What an optimal P, Q and G certificate looks like

Example 1: diazomethane with its C–H5 bond stretched to 1.20 Å, in 6-31G*

Diazomethane (CH₂N₂, SMILES C=[N+]=[N-], with its heavy atoms numbered from the left), with its C–H5 bond stretched from 1.07 to 1.20 Å. Its nuclei are fixed at these points, in Å:
C −0.017 1.105 0
N2 −0.003 −0.147 0
N3 0.009 −1.277 0
H4 −0.954 1.627 0
H5 1.018 1.712 0
We keep 16 electrons in 43 localized RHF/6-31G* orbitals, and freeze 6 core electrons. Filled in Hartree–Fock: 1 = σ(C–N2), 2 = πz(C–N2), 3 = σ(C–H4), 4 = σ(C–H5), 5 = σ(N2–N3), 6 = π(N2–N3), 7 = πz(N2–N3), 8 = sp(N3). Empty: 9 = σ*(C–N2), 10 = πz*(C–N2–N3), 11 = σ*(C–H4), 12 = σ*(C–H5), 13 = π*(N2–N3), 14 = σ*(N2–N3). Outer (empty, and beyond the valence shells): 15–23 = s, px, py, pz, dxy, dyz, dz², dxz, dx²−y² on C; 24–32 = s, px, py, pz, dxy, dyz, dz², dxz, dx²−y² on N2; 33–41 = s, px, py, pz, dxy, dyz, dz², dxz, dx²−y² on N3; 42 = s on H4; 43 = s on H5.

H is the Hamiltonian in these orbitals, defined by its integrals rounded to doubles, and E₀ is its lowest singlet energy, in this finite basis and not the continuum. Energies are in millihartree, measured from the Hartree–Fock energy, rounded to −147.83158 hartree. Hartree–Fock means the solution that our iterations reach, which need not be the lowest. Bounds are proved, rounding errors included, and other numbers are only computed. The bounds are rounded outwards, and the windows between them come from the printed numbers. A solve can stop short of its optimum, usually by under 0.1 millihartree, so two solves of the same program can differ slightly.

A lower bound L comes from a semidefinite program that writes H − L as a sum of squares, plus terms that vanish at this electron number and spin. The P, Q and G conditions supply the squares O†O in which O is a sum of terms a_p a_q (P), of terms a†_p a†_q (Q), or of terms a†_p a_q and a constant (G).

An upper bound comes from a trial state, for which we try two or more choices of orbitals and starting point, suggested by a rough solve of a larger program that also has squares of cubic operators, and keep the most promising. Apart from the bound, we compute the state's second-order perturbation correction, from a random sample of its terms if there are too many to sum.

A selected-CI trial state of about 500,000 determinants in localized orbitals gives E₀ ≤ −461.5, and second-order perturbation theory would lower its energy by 18.7. P, Q and G give E₀ ≥ −636.6, so the window between the bounds is 175.1 wide.

Each condition splits into blocks by the spin of O. Singlet P has the terms b(p,q) = (a_p↑ a_q↓ + a_q↑ a_p↓)/√2 and b(p,p) = a_p↑ a_p↓, and singlet Q has their adjoints. Singlet G has e(p,q) = (a†_p↑ a_q↑ + a†_p↓ a_q↓)/√2. For a triplet block we show one spin component, which carries the weight of all three. Every term of G has its Hartree–Fock mean subtracted. A block's weight is the sum of its squared coefficients, its rank counts its orthogonal squares that weigh over 1 millihartree, and its slack is the mean of its squares in the trial state. The slacks add up to the window, apart from rounding. A spin multiplet of squares counts once in the rank, and in full in the weight.
block | rank | weight | slack
singlet P | 622 | 59000 | 26.57
triplet P | 503 | 120000 | 19.16
singlet Q | 21 | 1900 | 8.11
triplet Q | 2 | 250 | 1.58
singlet G | 275 | 78000 | 90.37
triplet G | 158 | 36000 | 29.19

Let Z be a block's Gram matrix, so that its squares sum to Σ Z_AB A†B over its terms A and B. A term's weight is Z_AA. Completing the square on A splits off Z_AA O†O, with O = Σ_B (Z_AB/Z_AA) B. The bound is tight only if O nearly annihilates the ground state. If Hartree–Fock dominates that state, O is built mostly of terms that annihilate Hartree–Fock, and uses the other terms X to cancel what correlation leaves. If X is nearly orthogonal to the rest of those, its best coefficient is about −Σ_B c_B ⟨X†B⟩/⟨X†X⟩, where the c_B are the coefficients of the terms that annihilate Hartree–Fock. Below, means are in the trial state, in thousandths.

Singlet P. Here are some of its heaviest terms.
term | orbitals | weight
b(23,23) | outer dx²−y²(C) | 380
b(19,19) | outer dxy(C) | 370
b(32,32) | outer dx²−y²(N2) | 350
b(38,38) | outer dyz(N3) | 350
b(30,30) | outer dz²(N2) | 340
b(43,43) | outer s(H5) | 330
b(22,22) | outer dxz(C) | 330
b(39,39) | outer dz²(N3) | 320

Complete the square on b(23,23). The largest term of O that doesn't annihilate Hartree–Fock is X = b(3,3), for σ(C–H4), with ⟨X†X⟩ = 978. The largest that do are these.
term B | orbitals | coefficient | ⟨B†B⟩ | ⟨X†B⟩
b(23,23) | outer dx²−y²(C) | 1.00 | 0.22 | −10
b(19,19) | outer dxy(C) | 0.67 | 0.24 | −10
b(20,20) | outer dyz(C) | 0.27 | 0.26 | −5
b(22,22) | outer dxz(C) | 0.26 | 0.38 | −10
b(9,9) | σ*(C–N2) | 0.20 | 2.8 | −11
b(11,11) | σ*(C–H4) | 0.14 | 5.8 | −73
b(21,21) | outer dz²(C) | 0.14 | 0.27 | −6
These suggest −(−1.00·10 − 0.67·10 − 0.27·5 − 0.26·10 − 0.20·11 − 0.14·73 − 0.14·6)/978 = 0.035 for the coefficient of X, and the certificate has 0.066.
With only the terms that annihilate Hartree–Fock, ⟨O†O⟩ would be 4.2. With all its terms it is 2.1.

Complete the square on b(38,38). The largest term of O that doesn't annihilate Hartree–Fock is X = b(8,8), for sp(N3), with ⟨X†X⟩ = 976. The largest that do are these.
term B | orbitals | coefficient | ⟨B†B⟩ | ⟨X†B⟩
b(38,38) | outer dyz(N3) | 1.00 | 0.43 | −14
b(39,39) | outer dz²(N3) | 0.71 | 0.46 | −11
b(41,39) | outer dx²−y²(N3) and outer dz²(N3) | 0.47 | 0.081 | −3
b(41,41) | outer dx²−y²(N3) | 0.36 | 0.27 | −14
b(37,37) | outer dxy(N3) | 0.34 | 0.31 | −14
b(40,40) | outer dxz(N3) | 0.34 | 0.40 | −9
b(39,14) | outer dz²(N3) and σ*(N2–N3) | −0.24 | 0.28 | 9
b(14,14) | σ*(N2–N3) | 0.17 | 2.8 | −16
These suggest −(−1.00·14 − 0.71·11 − 0.47·3 − 0.36·14 − 0.34·14 − 0.34·9 − 0.24·9 − 0.17·16)/976 = 0.042 for the coefficient of X, and the certificate has 0.101.
With only the terms that annihilate Hartree–Fock, ⟨O†O⟩ would be 7.4. With all its terms it is 3.7.

Triplet P. Here are some of its heaviest terms.
term | orbitals | weight
a41↑ a8↑ | outer dx²−y²(N3) and sp(N3) | 1200
a37↑ a8↑ | outer dxy(N3) and sp(N3) | 1100
a41↑ a37↑ | outer dx²−y²(N3) and outer dxy(N3) | 1000
a39↑ a7↑ | outer dz²(N3) and πz(N2–N3) | 1000
a21↑ a2↑ | outer dz²(C) and πz(C–N2) | 1000
a38↑ a8↑ | outer dyz(N3) and sp(N3) | 1000
a40↑ a7↑ | outer dxz(N3) and πz(N2–N3) | 950
a20↑ a2↑ | outer dyz(C) and πz(C–N2) | 930

Complete the square on a41↑ a8↑. The largest term of O that doesn't annihilate Hartree–Fock is X = a8↑ a5↑, for sp(N3) and σ(N2–N3), with ⟨X†X⟩ = 972. The largest that do are these.
term B | orbitals | coefficient | ⟨B†B⟩ | ⟨X†B⟩
a41↑ a8↑ | outer dx²−y²(N3) and sp(N3) | 1.00 | 0.74 | −2
a35↑ a8↑ | outer py(N3) and sp(N3) | −0.42 | 0.56 | 0
a37↑ a6↑ | outer dxy(N3) and π(N2–N3) | −0.30 | 1.1 | 0
a39↑ a8↑ | outer dz²(N3) and sp(N3) | 0.28 | 1.3 | −1
a41↑ a5↑ | outer dx²−y²(N3) and σ(N2–N3) | −0.24 | 1.1 | 1
a37↑ a13↑ | outer dxy(N3) and π*(N2–N3) | 0.15 | 0.092 | −7
a39↑ a5↑ | outer dz²(N3) and σ(N2–N3) | −0.13 | 1.7 | −2
a34↑ a6↑ | outer px(N3) and π(N2–N3) | −0.13 | 0.30 | 0
These suggest −(−1.00·2 − 0.28·1 − 0.24·1 − 0.15·7 + 0.13·2)/972 = 0.003 for the coefficient of X, and the certificate has 0.005.
With only the terms that annihilate Hartree–Fock, ⟨O†O⟩ would be 0.22. With all its terms it is 0.21.

Complete the square on a40↑ a7↑. Its largest terms are these.
term B | orbitals | coefficient | ⟨B†B⟩
a40↑ a7↑ | outer dxz(N3) and πz(N2–N3) | 1.00 | 0.74
a39↑ a6↑ | outer dz²(N3) and π(N2–N3) | 0.52 | 1.5
a39↑ a13↑ | outer dz²(N3) and π*(N2–N3) | −0.28 | 0.061
a40↑ a10↑ | outer dxz(N3) and πz*(C–N2–N3) | 0.19 | 0.093
a41↑ a6↑ | outer dx²−y²(N3) and π(N2–N3) | −0.16 | 0.76
a34↑ a8↑ | outer px(N3) and sp(N3) | −0.15 | 1.3
a40↑ a2↑ | outer dxz(N3) and πz(C–N2) | −0.11 | 1.9
a33↑ a6↑ | outer s(N3) and π(N2–N3) | −0.10 | 2.9
With only the terms that annihilate Hartree–Fock, ⟨O†O⟩ would be 0.44. With all its terms it is 0.43.

Singlet Q. Here are some of its heaviest terms.
term | orbitals | weight
b(5,5)† | σ(N2–N3) | 270
b(1,1)† | σ(C–N2) | 210
b(8,8)† | sp(N3) | 190
b(3,3)† | σ(C–H4) | 190
b(4,4)† | σ(C–H5) | 160
b(6,5)† | π(N2–N3) and σ(N2–N3) | 140
b(7,5)† | πz(N2–N3) and σ(N2–N3) | 98
b(6,6)† | π(N2–N3) | 95

Complete the square on b(5,5)†. The largest term of O that doesn't annihilate Hartree–Fock is X = b(14,14)†, for σ*(N2–N3), with ⟨X†X⟩ = 981. The largest that do are these.
term B | orbitals | coefficient | ⟨B†B⟩ | ⟨X†B⟩
b(5,5)† | σ(N2–N3) | 1.00 | 3.1 | −40
b(6,6)† | π(N2–N3) | 0.17 | 17.7 | −14
b(7,7)† | πz(N2–N3) | 0.14 | 13.5 | −14
b(5,1)† | σ(N2–N3) and σ(C–N2) | −0.11 | 0.60 | 8
b(8,5)† | sp(N3) and σ(N2–N3) | −0.08 | 0.99 | 11
b(7,2)† | πz(N2–N3) and πz(C–N2) | 0.07 | 7.0 | −4
b(1,1)† | σ(C–N2) | 0.06 | 4.5 | −7
b(9,5)† | σ*(C–N2) and σ(N2–N3) | 0.04 | 11.5 | 0
These suggest −(−1.00·40 − 0.17·14 − 0.14·14 − 0.11·8 − 0.08·11 − 0.07·4 − 0.06·7)/981 = 0.048 for the coefficient of X, and the certificate has 0.067.
With only the terms that annihilate Hartree–Fock, ⟨O†O⟩ would be 6.5. With all its terms it is 3.7.

Triplet Q. Here are some of its heaviest terms.
term | orbitals | weight
a†13↑ a†6↑ | π*(N2–N3) and π(N2–N3) | 120
a†14↑ a†5↑ | σ*(N2–N3) and σ(N2–N3) | 37
a†10↑ a†7↑ | πz*(C–N2–N3) and πz(N2–N3) | 26
a†10↑ a†2↑ | πz*(C–N2–N3) and πz(C–N2) | 18
a†9↑ a†1↑ | σ*(C–N2) and σ(C–N2) | 17

Complete the square on a†13↑ a†6↑. The largest term of O that doesn't annihilate Hartree–Fock is X = a†13↑ a†12↑, for π*(N2–N3) and σ*(C–H5), with ⟨X†X⟩ = 949. The largest that do are these.
term B | orbitals | coefficient | ⟨B†B⟩ | ⟨X†B⟩
a†13↑ a†6↑ | π*(N2–N3) and π(N2–N3) | 1.00 | 10.2 | 2
a†14↑ a†5↑ | σ*(N2–N3) and σ(N2–N3) | 0.55 | 5.0 | 0
a†10↑ a†7↑ | πz*(C–N2–N3) and πz(N2–N3) | −0.46 | 11.2 | 0
a†10↑ a†2↑ | πz*(C–N2–N3) and πz(C–N2) | −0.38 | 11.3 | 0
a†9↑ a†1↑ | σ*(C–N2) and σ(C–N2) | −0.38 | 7.3 | 0
a†9↑ a†5↑ | σ*(C–N2) and σ(N2–N3) | −0.17 | 11.0 | 0
a†12↑ a†4↑ | σ*(C–H5) and σ(C–H5) | −0.15 | 7.6 | 12
These suggest −(1.00·2 − 0.15·12)/949 = 0.000 for the coefficient of X, and the certificate has 0.012.
With only the terms that annihilate Hartree–Fock, ⟨O†O⟩ would be 13.0. With all its terms it is 13.0.

Singlet G. Here are some of its heaviest terms.
term | orbitals | weight
e(5,14) | σ*(N2–N3) → σ(N2–N3) | 850
e(1,9) | σ*(C–N2) → σ(C–N2) | 730
e(1,32) | outer dx²−y²(N2) → σ(C–N2) | 690
e(8,33) | outer s(N3) → sp(N3) | 680
e(8,41) | outer dx²−y²(N3) → sp(N3) | 620
e(8,37) | outer dxy(N3) → sp(N3) | 610
e(7,39) | outer dz²(N3) → πz(N2–N3) | 600
e(1,23) | outer dx²−y²(C) → σ(C–N2) | 590

Complete the square on e(5,14). The largest term of O that doesn't annihilate Hartree–Fock is X = e(13,6), for π(N2–N3) → π*(N2–N3), with ⟨X†X⟩ = 962. The largest that do are these.
term B | orbitals | coefficient | ⟨B†B⟩ | ⟨X†B⟩
e(5,14) | σ*(N2–N3) → σ(N2–N3) | 1.00 | 10.5 | −60
e(5,41) | outer dx²−y²(N3) → σ(N2–N3) | 0.41 | 0.46 | −2
e(5,32) | outer dx²−y²(N2) → σ(N2–N3) | −0.35 | 0.48 | −2
e(6,13) | π*(N2–N3) → π(N2–N3) | 0.34 | 39.3 | −115
e(7,10) | πz*(C–N2–N3) → πz(N2–N3) | −0.27 | 36.8 | 111
e(8,8) | sp(N3) | −0.25 | 25.8 | 1
e(5,39) | outer dz²(N3) → σ(N2–N3) | 0.25 | 0.21 | −2
e(7,29) | outer dyz(N2) → πz(N2–N3) | −0.22 | 1.1 | 8
These suggest −(−1.00·60 − 0.41·2 + 0.35·2 − 0.34·115 − 0.27·111 − 0.25·1 − 0.25·2 − 0.22·8)/962 = 0.137 for the coefficient of X, and the certificate has 0.172.
With only the terms that annihilate Hartree–Fock, ⟨O†O⟩ would be 65.0. With all its terms it is 4.3.

Complete the square on e(8,41). The largest term of O that doesn't annihilate Hartree–Fock is X = e(14,8), for sp(N3) → σ*(N2–N3), with ⟨X†X⟩ = 975. The largest that do are these.
term B | orbitals | coefficient | ⟨B†B⟩ | ⟨X†B⟩
e(8,41) | outer dx²−y²(N3) → sp(N3) | 1.00 | 0.66 | 11
e(6,37) | outer dxy(N3) → π(N2–N3) | 0.51 | 0.92 | 11
e(7,38) | outer dyz(N3) → πz(N2–N3) | 0.46 | 1.3 | 16
e(8,35) | outer py(N3) → sp(N3) | −0.40 | 2.6 | −1
e(13,37) | outer dxy(N3) → π*(N2–N3) | −0.31 | 2.1 | −1
e(8,39) | outer dz²(N3) → sp(N3) | 0.28 | 0.36 | 6
These suggest −(1.00·11 + 0.51·11 + 0.46·16 + 0.40·1 + 0.31·1 + 0.28·6)/975 = −0.027 for the coefficient of X, and the certificate has −0.040.
With only the terms that annihilate Hartree–Fock, ⟨O†O⟩ would be 4.5. With all its terms it is 1.2.

Triplet G. Here are some of its heaviest terms.
term | orbitals | weight
a†4↓ a43↑ | outer s(H5) → σ(C–H5) | 630
a†3↓ a42↑ | outer s(H4) → σ(C–H4) | 620
a†8↓ a41↑ | outer dx²−y²(N3) → sp(N3) | 560
a†8↓ a37↑ | outer dxy(N3) → sp(N3) | 500
a†8↓ a38↑ | outer dyz(N3) → sp(N3) | 480
a†1↓ a32↑ | outer dx²−y²(N2) → σ(C–N2) | 450
a†7↓ a39↑ | outer dz²(N3) → πz(N2–N3) | 440
a†5↓ a32↑ | outer dx²−y²(N2) → σ(N2–N3) | 400

Complete the square on a†4↓ a43↑. The largest term of O that doesn't annihilate Hartree–Fock is X = a†12↓ a4↑, for σ(C–H5) → σ*(C–H5), with ⟨X†X⟩ = 978. The largest that do are these.
term B | orbitals | coefficient | ⟨B†B⟩ | ⟨X†B⟩
a†4↓ a43↑ | outer s(H5) → σ(C–H5) | 1.00 | 0.79 | 4
a†4↓ a12↑ | σ*(C–H5) → σ(C–H5) | 0.40 | 9.6 | 91
a†4↓ a16↑ | outer px(C) → σ(C–H5) | 0.22 | 0.23 | −5
a†43↓ a43↑ | outer s(H5) | −0.14 | 0.43 | 0
a†4↓ a25↑ | outer px(N2) → σ(C–H5) | −0.14 | 0.069 | −3
a†4↓ a21↑ | outer dz²(C) → σ(C–H5) | −0.11 | 0.26 | −3
a†4↓ a15↑ | outer s(C) → σ(C–H5) | 0.08 | 0.21 | −2
These suggest −(1.00·4 + 0.40·91 − 0.22·5 + 0.14·3 + 0.11·3 − 0.08·2)/978 = −0.041 for the coefficient of X, and the certificate has −0.048.
With only the terms that annihilate Hartree–Fock, ⟨O†O⟩ would be 2.7. With all its terms it is 0.29.

Complete the square on a†8↓ a38↑. The largest term of O that doesn't annihilate Hartree–Fock is X = a†10↓ a8↑, for sp(N3) → πz*(C–N2–N3), with ⟨X†X⟩ = 935. The largest that do are these.
term B | orbitals | coefficient | ⟨B†B⟩ | ⟨X†B⟩
a†8↓ a38↑ | outer dyz(N3) → sp(N3) | 1.00 | 0.62 | −13
a†7↓ a39↑ | outer dz²(N3) → πz(N2–N3) | −0.45 | 0.50 | 6
a†6↓ a40↑ | outer dxz(N3) → π(N2–N3) | −0.32 | 0.22 | 5
a†8↓ a36↑ | outer pz(N3) → sp(N3) | 0.28 | 0.77 | −4
a†8↓ a29↑ | outer dyz(N2) → sp(N3) | 0.21 | 0.072 | 4
These suggest −(−1.00·13 − 0.45·6 − 0.32·5 − 0.28·4 + 0.21·4)/935 = 0.019 for the coefficient of X, and the certificate has 0.035.
With only the terms that annihilate Hartree–Fock, ⟨O†O⟩ would be 1.3. With all its terms it is 0.64.

Example 2: phosphaethene, in def2-SVP

The definitions and methods carry over from above, with every symbol now referring to this example.

Phosphaethene (CH₃P, SMILES C=P). Its nuclei are fixed at these points, in Å:
C 0.024 −1.07 0
P −0.1 0.588 0
H3 0.955 −1.612 0
H4 −0.87 −1.672 0
H5 1.276 0.883 0
We keep 12 electrons in 41 localized RHF/def2-SVP orbitals, and freeze 12 core electrons. Filled in Hartree–Fock: 1 = σ(C–P), 2 = πz(C–P), 3 = σ(C–H3), 4 = σ(C–H4), 5 = sp(P), 6 = σ(P–H5). Empty: 7 = σ*(C–P), 8 = πz*(C–P), 9 = σ*(C–H3), 10 = σ*(C–H4), 11 = σ*(P–H5). Outer (empty, and beyond the valence shells): 12–20 = s, px, py, pz, dxy, dyz, dz², dxz, dx²−y² on C; 21–29 = s, px, py, pz, dxy, dyz, dz², dxz, dx²−y² on P; 30–33 = s, px, py, pz on H3; 34–37 = s, px, py, pz on H4; 38–41 = s, px, py, pz on H5.

Energies are in millihartree, measured from the Hartree–Fock energy, rounded to −380.17085 hartree.

A selected-CI trial state of about 1 million determinants in localized orbitals gives E₀ ≤ −293.7, and second-order perturbation theory would lower its energy by 4.9. P, Q and G give E₀ ≥ −377.3, so the window between the bounds is 83.6 wide.

block | rank | weight | slack
singlet P | 631 | 63000 | 14.34
triplet P | 531 | 130000 | 12.90
singlet Q | 10 | 850 | 3.31
triplet Q | 0 | under 1 | 0.00
singlet G | 202 | 60000 | 38.91
triplet G | 129 | 32000 | 14.02

Singlet P. Here are some of its heaviest terms.
term | orbitals | weight
b(31,31) | outer px(H3) | 560
b(40,40) | outer py(H5) | 550
b(35,35) | outer px(H4) | 540
b(39,39) | outer px(H5) | 530
b(32,32) | outer py(H3) | 520
b(37,37) | outer pz(H4) | 520
b(33,33) | outer pz(H3) | 510
b(36,36) | outer py(H4) | 510

Complete the square on b(31,31). The largest term of O that doesn't annihilate Hartree–Fock is X = b(3,3), for σ(C–H3), with ⟨X†X⟩ = 975. The largest that do are these.
term B | orbitals | coefficient | ⟨B†B⟩ | ⟨X†B⟩
b(31,31) | outer px(H3) | 1.00 | 0.22 | −14
b(30,9) | outer s(H3) and σ*(C–H3) | 0.25 | 0.15 | −11
b(31,9) | outer px(H3) and σ*(C–H3) | −0.24 | 0.034 | 3
b(9,9) | σ*(C–H3) | 0.24 | 6.1 | −74
b(33,33) | outer pz(H3) | 0.19 | 0.46 | −21
These suggest −(−1.00·14 − 0.25·11 − 0.24·3 − 0.24·74 − 0.19·21)/975 = 0.040 for the coefficient of X, and the certificate has 0.059.
With only the terms that annihilate Hartree–Fock, ⟨O†O⟩ would be 2.5. With all its terms it is 0.12.

Complete the square on b(32,32). The largest term of O that doesn't annihilate Hartree–Fock is X = b(3,3), for σ(C–H3), with ⟨X†X⟩ = 975. The largest that do are these.
term B | orbitals | coefficient | ⟨B†B⟩ | ⟨X†B⟩
b(32,32) | outer py(H3) | 1.00 | 0.35 | −18
b(30,9) | outer s(H3) and σ*(C–H3) | 0.23 | 0.15 | −11
b(9,9) | σ*(C–H3) | 0.23 | 6.1 | −74
b(33,33) | outer pz(H3) | 0.23 | 0.46 | −21
b(31,31) | outer px(H3) | 0.20 | 0.22 | −14
b(30,3) | outer s(H3) and σ(C–H3) | −0.16 | 0.81 | 6
b(9,3) | σ*(C–H3) and σ(C–H3) | −0.15 | 5.9 | −5
b(32,9) | outer py(H3) and σ*(C–H3) | 0.15 | 0.034 | −2
These suggest −(−1.00·18 − 0.23·11 − 0.23·74 − 0.23·21 − 0.20·14 − 0.16·6 + 0.15·5 − 0.15·2)/975 = 0.047 for the coefficient of X, and the certificate has 0.063.
With only the terms that annihilate Hartree–Fock, ⟨O†O⟩ would be 2.9. With all its terms it is 0.15.

Triplet P. Here are some of its heaviest terms.
term | orbitals | weight
a31↑ a3↑ | outer px(H3) and σ(C–H3) | 2800
a35↑ a4↑ | outer px(H4) and σ(C–H4) | 2700
a39↑ a6↑ | outer px(H5) and σ(P–H5) | 2500
a36↑ a4↑ | outer py(H4) and σ(C–H4) | 2400
a32↑ a3↑ | outer py(H3) and σ(C–H3) | 2300
a41↑ a6↑ | outer pz(H5) and σ(P–H5) | 2100
a40↑ a6↑ | outer py(H5) and σ(P–H5) | 2100
a33↑ a3↑ | outer pz(H3) and σ(C–H3) | 2100

Complete the square on a31↑ a3↑. Its largest terms are these.
term B | orbitals | coefficient | ⟨B†B⟩
a31↑ a3↑ | outer px(H3) and σ(C–H3) | 1.00 | 0.063
a32↑ a3↑ | outer py(H3) and σ(C–H3) | −0.12 | 0.12
a31↑ a1↑ | outer px(H3) and σ(C–P) | −0.12 | 0.54
a9↑ a3↑ | σ*(C–H3) and σ(C–H3) | 0.09 | 2.2
a30↑ a3↑ | outer s(H3) and σ(C–H3) | 0.09 | 0.10
With only the terms that annihilate Hartree–Fock, ⟨O†O⟩ would be 0.02. With all its terms it is 0.02.

Complete the square on a35↑ a4↑. Its largest terms are these.
term B | orbitals | coefficient | ⟨B†B⟩
a35↑ a4↑ | outer px(H4) and σ(C–H4) | 1.00 | 0.069
a36↑ a4↑ | outer py(H4) and σ(C–H4) | 0.13 | 0.12
a35↑ a1↑ | outer px(H4) and σ(C–P) | −0.11 | 0.57
a10↑ a4↑ | σ*(C–H4) and σ(C–H4) | −0.09 | 2.1
a34↑ a4↑ | outer s(H4) and σ(C–H4) | −0.09 | 0.12
a16↑ a4↑ | outer dxy(C) and σ(C–H4) | −0.08 | 1.0
a35↑ a34↑ | outer px(H4) and outer s(H4) | −0.08 | under 0.001
With only the terms that annihilate Hartree–Fock, ⟨O†O⟩ would be 0.02. With all its terms it is 0.02.

Singlet Q. Here are some of its heaviest terms.
term | orbitals | weight
b(3,3)† | σ(C–H3) | 180
b(4,4)† | σ(C–H4) | 180
b(6,6)† | σ(P–H5) | 150
b(1,1)† | σ(C–P) | 130
b(5,5)† | sp(P) | 68
b(2,1)† | πz(C–P) and σ(C–P) | 44
b(2,2)† | πz(C–P) | 22

Complete the square on b(3,3)†. The largest term of O that doesn't annihilate Hartree–Fock is X = b(9,9)†, for σ*(C–H3), with ⟨X†X⟩ = 985. The largest that do are these.
term B | orbitals | coefficient | ⟨B†B⟩ | ⟨X†B⟩
b(3,3)† | σ(C–H3) | 1.00 | 10.8 | −74
b(4,4)† | σ(C–H4) | 0.09 | 10.8 | −9
b(1,1)† | σ(C–P) | 0.08 | 6.9 | −9
b(8,2)† | πz*(C–P) and πz(C–P) | 0.06 | 27.0 | 0
b(2,2)† | πz(C–P) | 0.06 | 41.6 | −5
b(9,1)† | σ*(C–H3) and σ(C–P) | 0.04 | 19.6 | 0
b(3,1)† | σ(C–H3) and σ(C–P) | 0.04 | 1.8 | 9
These suggest −(−1.00·74 − 0.09·9 − 0.08·9 − 0.06·5 + 0.04·9)/985 = 0.077 for the coefficient of X, and the certificate has 0.093.
With only the terms that annihilate Hartree–Fock, ⟨O†O⟩ would be 12.5. With all its terms it is 3.2.

Singlet G. Here are some of its heaviest terms.
term | orbitals | weight
e(3,31) | outer px(H3) → σ(C–H3) | 1400
e(4,35) | outer px(H4) → σ(C–H4) | 1300
e(4,36) | outer py(H4) → σ(C–H4) | 1200
e(3,32) | outer py(H3) → σ(C–H3) | 1100
e(6,41) | outer pz(H5) → σ(P–H5) | 1100
e(6,39) | outer px(H5) → σ(P–H5) | 1100
e(4,37) | outer pz(H4) → σ(C–H4) | 1100
e(3,33) | outer pz(H3) → σ(C–H3) | 1100

Complete the square on e(3,31). The largest term of O that doesn't annihilate Hartree–Fock is X = e(31,3), for σ(C–H3) → outer px(H3), with ⟨X†X⟩ = 982. The largest that do are these.
term B | orbitals | coefficient | ⟨B†B⟩ | ⟨X†B⟩
e(3,31) | outer px(H3) → σ(C–H3) | 1.00 | 0.58 | −14
e(3,30) | outer s(H3) → σ(C–H3) | 0.15 | 1.4 | −8
e(3,9) | σ*(C–H3) → σ(C–H3) | 0.13 | 10.3 | 2
e(30,31) | outer px(H3) → outer s(H3) | −0.12 | 0.63 | 0
e(3,32) | outer py(H3) → σ(C–H3) | −0.11 | 0.74 | −3
e(2,33) | outer pz(H3) → πz(C–P) | −0.10 | 0.36 | 2
e(1,31) | outer px(H3) → σ(C–P) | −0.10 | 0.036 | 1
These suggest −(−1.00·14 − 0.15·8 + 0.13·2 + 0.11·3 − 0.10·2 − 0.10·1)/982 = 0.015 for the coefficient of X, and the certificate has 0.018.
With only the terms that annihilate Hartree–Fock, ⟨O†O⟩ would be 1.1. With all its terms it is 0.13.

Complete the square on e(3,33). The largest term of O that doesn't annihilate Hartree–Fock is X = e(33,3), for σ(C–H3) → outer pz(H3), with ⟨X†X⟩ = 982. The largest that do are these.
term B | orbitals | coefficient | ⟨B†B⟩ | ⟨X†B⟩
e(3,33) | outer pz(H3) → σ(C–H3) | 1.00 | 0.87 | −21
e(9,33) | outer pz(H3) → σ*(C–H3) | −0.14 | 0.87 | 0
e(4,33) | outer pz(H3) → σ(C–H4) | −0.10 | 0.056 | 1
e(2,13) | outer px(C) → πz(C–P) | 0.10 | 0.41 | −3
e(1,33) | outer pz(H3) → σ(C–P) | −0.09 | 0.063 | 1
e(1,19) | outer dxz(C) → σ(C–P) | 0.09 | 0.11 | −2
These suggest −(−1.00·21 − 0.10·1 − 0.10·3 − 0.09·1 − 0.09·2)/982 = 0.022 for the coefficient of X, and the certificate has 0.028.
With only the terms that annihilate Hartree–Fock, ⟨O†O⟩ would be 1.3. With all its terms it is 0.18.

Triplet G. Here are some of its heaviest terms.
term | orbitals | weight
a†3↓ a31↑ | outer px(H3) → σ(C–H3) | 1400
a†6↓ a39↑ | outer px(H5) → σ(P–H5) | 1300
a†4↓ a36↑ | outer py(H4) → σ(C–H4) | 1200
a†3↓ a32↑ | outer py(H3) → σ(C–H3) | 1200
a†3↓ a33↑ | outer pz(H3) → σ(C–H3) | 990
a†4↓ a37↑ | outer pz(H4) → σ(C–H4) | 990
a†6↓ a40↑ | outer py(H5) → σ(P–H5) | 870
a†6↓ a41↑ | outer pz(H5) → σ(P–H5) | 850

Complete the square on a†3↓ a31↑. The largest term of O that doesn't annihilate Hartree–Fock is X = a†31↓ a3↑, for σ(C–H3) → outer px(H3), with ⟨X†X⟩ = 982. The largest that do are these.
term B | orbitals | coefficient | ⟨B†B⟩ | ⟨X†B⟩
a†3↓ a31↑ | outer px(H3) → σ(C–H3) | 1.00 | 0.43 | 14
a†3↓ a32↑ | outer py(H3) → σ(C–H3) | −0.13 | 0.60 | 3
a†1↓ a31↑ | outer px(H3) → σ(C–P) | −0.12 | 0.021 | −1
a†4↓ a32↑ | outer py(H3) → σ(C–H4) | 0.09 | 0.031 | 0
a†4↓ a16↑ | outer dxy(C) → σ(C–H4) | 0.08 | 0.35 | 0
These suggest −(1.00·14 − 0.13·3 + 0.12·1)/982 = −0.014 for the coefficient of X, and the certificate has −0.016.
With only the terms that annihilate Hartree–Fock, ⟨O†O⟩ would be 0.36. With all its terms it is 0.04.

Complete the square on a†4↓ a37↑. The largest term of O that doesn't annihilate Hartree–Fock is X = a†37↓ a4↑, for σ(C–H4) → outer pz(H4), with ⟨X†X⟩ = 982. The largest that do are these.
term B | orbitals | coefficient | ⟨B†B⟩ | ⟨X†B⟩
a†4↓ a37↑ | outer pz(H4) → σ(C–H4) | 1.00 | 0.73 | 21
a†10↓ a37↑ | outer pz(H4) → σ*(C–H4) | 0.11 | 0.89 | 0
a†3↓ a37↑ | outer pz(H4) → σ(C–H3) | −0.08 | 0.037 | −1
a†4↓ a19↑ | outer dxz(C) → σ(C–H4) | 0.07 | 0.37 | −8
a†1↓ a37↑ | outer pz(H4) → σ(C–P) | −0.07 | 0.032 | −1
a†3↓ a19↑ | outer dxz(C) → σ(C–H3) | −0.07 | 0.39 | 1
a†1↓ a17↑ | outer dyz(C) → σ(C–P) | −0.06 | 0.42 | 1
a†4↓ a15↑ | outer pz(C) → σ(C–H4) | −0.06 | 0.45 | 1
These suggest −(1.00·21 + 0.08·1 − 0.07·8 + 0.07·1 − 0.07·1 − 0.06·1 − 0.06·1)/982 = −0.021 for the coefficient of X, and the certificate has −0.023.
With only the terms that annihilate Hartree–Fock, ⟨O†O⟩ would be 0.62. With all its terms it is 0.08.